Free energy of the five-state Potts ferromagnet on the square lattice

The infinite square lattice has a site at each integer (x,y). Bonds join sites that differ by (1,0) or (0,1). Each site has one of the colours a, b, c, d, e, and δᵢⱼ is 1 for equal colours and 0 otherwise. The Boltzmann weight has a factor (5/2)^δᵢⱼ for each bond. Bound κ = lim Z^(1/N), where Z sums these weights on a rectangle of N sites with free boundaries. The free energy per site is −kT ln κ.

Bounds are rounded outwards (lower ones down, upper ones up), and the gaps between them come from the printed numbers.

Let λₙ and μₙ be the growth factors of Z per row on an open strip and on a cylinder, with rows of n sites. Building Z column by column instead uses a matrix S that is symmetric, because the weights are mirror symmetric. It is also positive semidefinite, by Schur's product theorem, since the matrix of weights along a bond of a row is. Rayleigh's principle for S, with half of a strip as trial vector, gives κ^(n−m) ≥ λₙ/λₘ for any m < n, and tr Sⁿ gives κⁿ ≤ μₙ (Calkin–Wilf).

Each growth factor is the top eigenvalue of a transfer matrix T. Rows equivalent under spatial symmetry or any permutation of the states form one class. Entry (i, j) sums the weights of all rows of class j that can follow one of class i.

Strip of 1, on a alone: λ₁ = 13/2.
Strip of 2, on aa, ab: 8T = [205 256; 160 274], so λ₂ = (479 + √168601)/16 ≈ 55.601.
Cylinder of 2, joined both ways round, on aa, ab: 16T = [1025 512; 800 548], so μ₂ = (1573 + 13√11041)/32 ≈ 91.843.
Strip of 3, on aaa, aab, aba, abc: 32T = [3925 7520 1504 3648; 2350 7610 1288 4080; 2350 6440 1756 4080; 1900 6800 1360 4404] maps (54, 49, 47, 46) to (818926, 748006, 712672, 702304), so 712672/47 ≤ 32λ₃ ≤ 702304/46. Numerically, λ₃ ≈ 476.22.
Cylinder of 3, on aaa, aab, abc: 64T = [19625 22560 7296; 11750 21660 8160; 9500 20400 8808] maps (16, 13, 12) to (694832, 567500, 522896), so 694832/16 ≤ 64μ₃ ≤ 567500/13. Numerically, μ₃ ≈ 680.58.

Each eigenvalue lies between a Rayleigh quotient and the largest ratio (Tv)ᵢ/vᵢ of a positive vector (Collatz–Wielandt), and what follows uses those enclosures unrounded, or the exact values. The table takes the best m, and gives the least gap so far in ln κ over the estimated entropy, Δ ≈ 1.4 per site.
n | m | κ ≥ | κ ≤ | gap/Δ | time
2 | 1 | 8.5539 | 9.5835 | 8.1% | <0.01 s
3 | 2 | 8.5649 | 8.7962 | 1.9% | 0.01 s
4 | 3 | 8.5663 | 8.6286 | 0.52% | 0.03 s
5 | 4 | 8.5666 | 8.5850 | 0.15% | 0.1 s
6 | 5 | 8.5666 | 8.5725 | 0.049% | 0.6 s
7 | 6 | 8.5666 | 8.5686 | 0.017% | 3 s
8 | 7 | 8.56665 | 8.56732 | 0.0056% | 21 s

Altogether 2.147876 ≤ ln κ ≤ 2.147955. With all weights raised to the powers 1 ∓ 0.02, μ₈ gives κ ≤ 8.43617 and κ ≤ 8.70317. As ln κ is convex in that power, chords to κ ≥ 8.56665 bound its slope, the mean log weight per site: 0.767 ≤ ⟨ln w⟩ ≤ 0.791. So the entropy has 1.356 ≤ ln κ − ⟨ln w⟩ ≤ 1.381.